H₆⁵⁺ as an even chain of six, lowest π state: a lower bound from the local energy of a combination of Slater functions

An electron moves around these fixed nuclei, with positions (x, y, z) in bohr:
  1: charge 1 at (0, 0, −20)
  2: charge 1 at (0, 0, −12)
  3: charge 1 at (0, 0, −4)
  4: charge 1 at (0, 0, 4)
  5: charge 1 at (0, 0, 12)
  6: charge 1 at (0, 0, 20)
E is the lowest level that is odd in x. In atomic units, without the constant repulsion between the nuclei, H = −∇²/2 + V, where V is the sum over the nuclei of −(charge)/(distance from the nucleus). The lowest such state is χ = x times a positive function, as it has no nodes beyond those that its symmetry forces. Since ∇²χ = 0, ∇²(χf) = χΔf, where Δf = ∇²f + 2∇χ·∇f/χ.
A variational calculation with many Gaussians gives E ≈ −0.5337 (computed). The task is to prove a lower bound without a basis set.

Terms that are alike share a coefficient, and are written as sums:
  Σ is over all the nuclei
  Σ_B is over nuclei 2 and 5
  Σ_C is over nuclei 3 and 4
  Σ_K is over the pairs (1, 2) and (6, 5), 8.0 apart
  Σ_L is over the pairs (2, 3) and (5, 4), 8.0 apart
  Σ_M is over the pair (3, 4), 8.0 apart
Inside a sum, a is the electron's distance from the first nucleus and b from the second. So |∇a| = 1 and Δa = 4/a, and c = ∇a·∇b is the cosine of the angle between the directions to the two nuclei. Also r² = x² + y² + z².

For a positive function P, which may have cusps but no kink across a surface, the local energy of φ = χP is
  W = Hφ/φ = V − ΔP/(2P).
For any state ψ of this symmetry, integration by parts gives ⟨ψ|H − W|ψ⟩ = ∫|∇ψ − ψ∇φ/φ|²/2 ≥ 0, so E ≥ inf W (Barta's inequality). If P is a linear combination of fixed functions, W ≥ a given bound is one linear constraint on the coefficients for each point, so the best bound comes from linear programs, and needs no integrals. Only a few constraints are active. Adding a multiple of f to P changes W at the rate ((V − W)f − Δf/2)/P. The sum of these rates, weighted by the active constraints' Lagrange multipliers, is the rate at which the best bound starts to change, so it gives the coefficient's sign. The exception is an f that outgrows P far away, as a negative coefficient would then make P negative. Limits are for ε → 0⁺. Where W diverges, the constraint is that its leading coefficient is not negative, and the rates are those of that coefficient. The rates use the printed coefficients. Multipliers and optimized values are only computed. The multipliers add up to 1, apart from those where W diverges, and negligible ones are left out. “Proved” means that P > 0 and W ≥ the bound were verified for all configurations by interval arithmetic on boxes, with 1/r as a coordinate far away, and with each pole bounded through its coefficient. Proved bounds are rounded down, and the gaps and their percentages come from the bounds and E as printed.

Far away, W tends to −k²/2 if P falls off as exp(−kr), so the bound can only approach E if k ≤ √(−2E) ≈ 1.03. Start with equal orbitals on all the nuclei, P = Σ(exp(−0.93a)). At a nucleus, W has a pole with coefficient 1.86/P minus the charge. For one nucleus of each kind:
  nucleus 1: P ≈ 1.001, coefficient 0.858
  nucleus 2: P ≈ 1.001, coefficient 0.858
  nucleus 3: P ≈ 1.001, coefficient 0.858
No pole is negative, and E ≥ −0.74 is proved, which leaves a gap of 0.21 to the computed E. W is lowest at (0, 0, 0), 4.0 from nuclei 3 and 4, which is constraint (1).

Each new term comes from a scan of simple ones, with exponents and constants sized from the variational calculation. Every candidate in turn is added, with all the coefficients roughly optimized, and is set aside if that fails or makes them very large. One of the rest is picked by how close its bound comes to the computed E, with a penalty for a long formula. The other candidates shown are sampled afterwards, favouring those that gain, but leaving out any that beat it or nearly tie. Pairs of the candidates shown are tried too, though some may be skipped. A pair is kept only if it looks clearly better than those tried that include the term picked and have no tiny coefficient. These tries are reported only when they are adopted.

Round 1. About 90 candidates are tried for a term βf, including these:
  f = Σ_C(exp(−0.93a)/(10 + a)), Δf = Σ_C((−3.72/(a(10 + a)) + 0.8649/(10 + a) − 4/(a(10 + a)²) + 1.86/(10 + a)² + 2/(10 + a)³) exp(−0.93a)).
  f = Σ_L(exp(−0.465a − 0.465b)), Δf = Σ_L((−1.86/a − 1.86/b + 0.43245(1 + c)) exp(−0.465a − 0.465b)).
  f = Σ_L(exp(−0.465a − 0.465b)/(a + b)), Δf = Σ_L((−1.86/(a(a + b)) − 1.86/(b(a + b)) + 0.43245(1 + c)/(a + b) − 4/(a(a + b)²) − 4/(b(a + b)²) + 1.86(1 + c)/(a + b)² + 4(1 + c)/(a + b)³) exp(−0.465a − 0.465b)).
  f = Σ_C(a exp(−1.5a)), Δf = Σ_C((4/a − 9 + 2.25a) exp(−1.5a)).
With all the coefficients optimized again:
  f | rate at (1) | best β | bound
  Σ_C(exp(−0.93a)/(10 + a)) | −0.0025 | −8.1 | −0.708
  Σ_L(exp(−0.465a − 0.465b)) | −0.0037 | no gain (meaning under about 1% of what is left to gain)
  Σ_L(exp(−0.465a − 0.465b)/(a + b)) | −0.00037 | no gain
  Σ_C(a exp(−1.5a)) | −0.064 | −0.98 | −0.680
Keep Σ_C(a exp(−1.5a)), so that P = Σ(exp(−0.93a)) + β Σ_C(a exp(−1.5a)).
With β = −0.98, E ≥ −0.681 is proved, which leaves a gap of 0.15.

Round 2. About 90 candidates are tried for a term γf, including these:
  f = Σ_L(exp(−0.465a − 0.465b)).
  f = Σ_K(exp(−0.186a − 0.744b)), Δf = Σ_K((−0.744/a − 2.976/b + 0.034596(17 + 8c)) exp(−0.186a − 0.744b)).
  f = Σ_B(exp(−0.93a)/(10 + a)), Δf = Σ_B((−3.72/(a(10 + a)) + 0.8649/(10 + a) − 4/(a(10 + a)²) + 1.86/(10 + a)² + 2/(10 + a)³) exp(−0.93a)).
  f = Σ_L(ab exp(−0.465a − 0.465b)), Δf = Σ_L((4a/b + 4b/a − 0.93a(3 + c) − 0.93b(3 + c) + 2c + 0.43245ab(1 + c)) exp(−0.465a − 0.465b)). It outgrows P far away, so γ ≥ 0.
  f = Σ_B(a³ exp(−0.93a)), Δf = Σ_B((18a − 9.3a² + 0.8649a³) exp(−0.93a)). It outgrows P far away, so γ ≥ 0.
  f = Σ_M(exp(−0.93a − 0.465b) + exp(−0.465a − 0.93b)), Δf = Σ_M((−3.72/a − 1.86/b + 0.216225(5 + 4c)) exp(−0.93a − 0.465b) + (−1.86/a − 3.72/b + 0.216225(5 + 4c)) exp(−0.465a − 0.93b)).
With all the coefficients optimized again:
  f | best γ | bound
  Σ_L(exp(−0.465a − 0.465b)) | 0.072 | −0.665
  Σ_K(exp(−0.186a − 0.744b)) | no gain
  Σ_B(exp(−0.93a)/(10 + a)) | −8.1 | −0.657
  Σ_L(ab exp(−0.465a − 0.465b)) | 0.0093 | −0.665
  Σ_B(a³ exp(−0.93a)) | 0.011 | −0.655
  Σ_M(exp(−0.93a − 0.465b) + exp(−0.465a − 0.93b)) | no gain
Keep Σ_B(a³ exp(−0.93a)), so that P = Σ(exp(−0.93a)) + β Σ_C(a exp(−1.5a)) + γ Σ_B(a³ exp(−0.93a)).
With γ = 0.01 and β = −0.9, E ≥ −0.657 is proved, which leaves a gap of 0.12.
At the optimum, the active constraints are:
  (1) (6.4, 0, 0), 7.5 from nuclei 3 and 4: multiplier 0.86
  (2) (0, 0, 6), 2.0 from nucleus 4: multiplier 0.09
  (3) (0, 0, 8), 4.0 from nuclei 4 and 5: multiplier 0.05

Round 3. So far k = 0.93. Try other values in P = Σ(exp(−ka)) + β Σ_C(a exp(−1.5a)) + γ Σ_B(a³ exp(−ka)), optimizing the coefficients for each:
  k = 0.74: −0.635
  k = 0.82: −0.645
  k = 0.89: −0.646
  k = 0.93: −0.655
  k = 0.97: −0.674
  k = 1: −0.689
Keep k = 0.74, so that P = Σ(exp(−0.74a)) + β Σ_C(a exp(−1.5a)) + γ Σ_B(a³ exp(−0.74a)).
With γ = 0 and β = −0.9, E ≥ −0.637 is proved, which leaves a gap of 0.10.
The search went further, but those steps are left out, as each gained little or was not proved.

In all, P = Σ(exp(−0.74a)) − 0.9 Σ_C(a exp(−1.5a))
gives E ≥ −0.637. The gap is 19% of the binding energy, −E.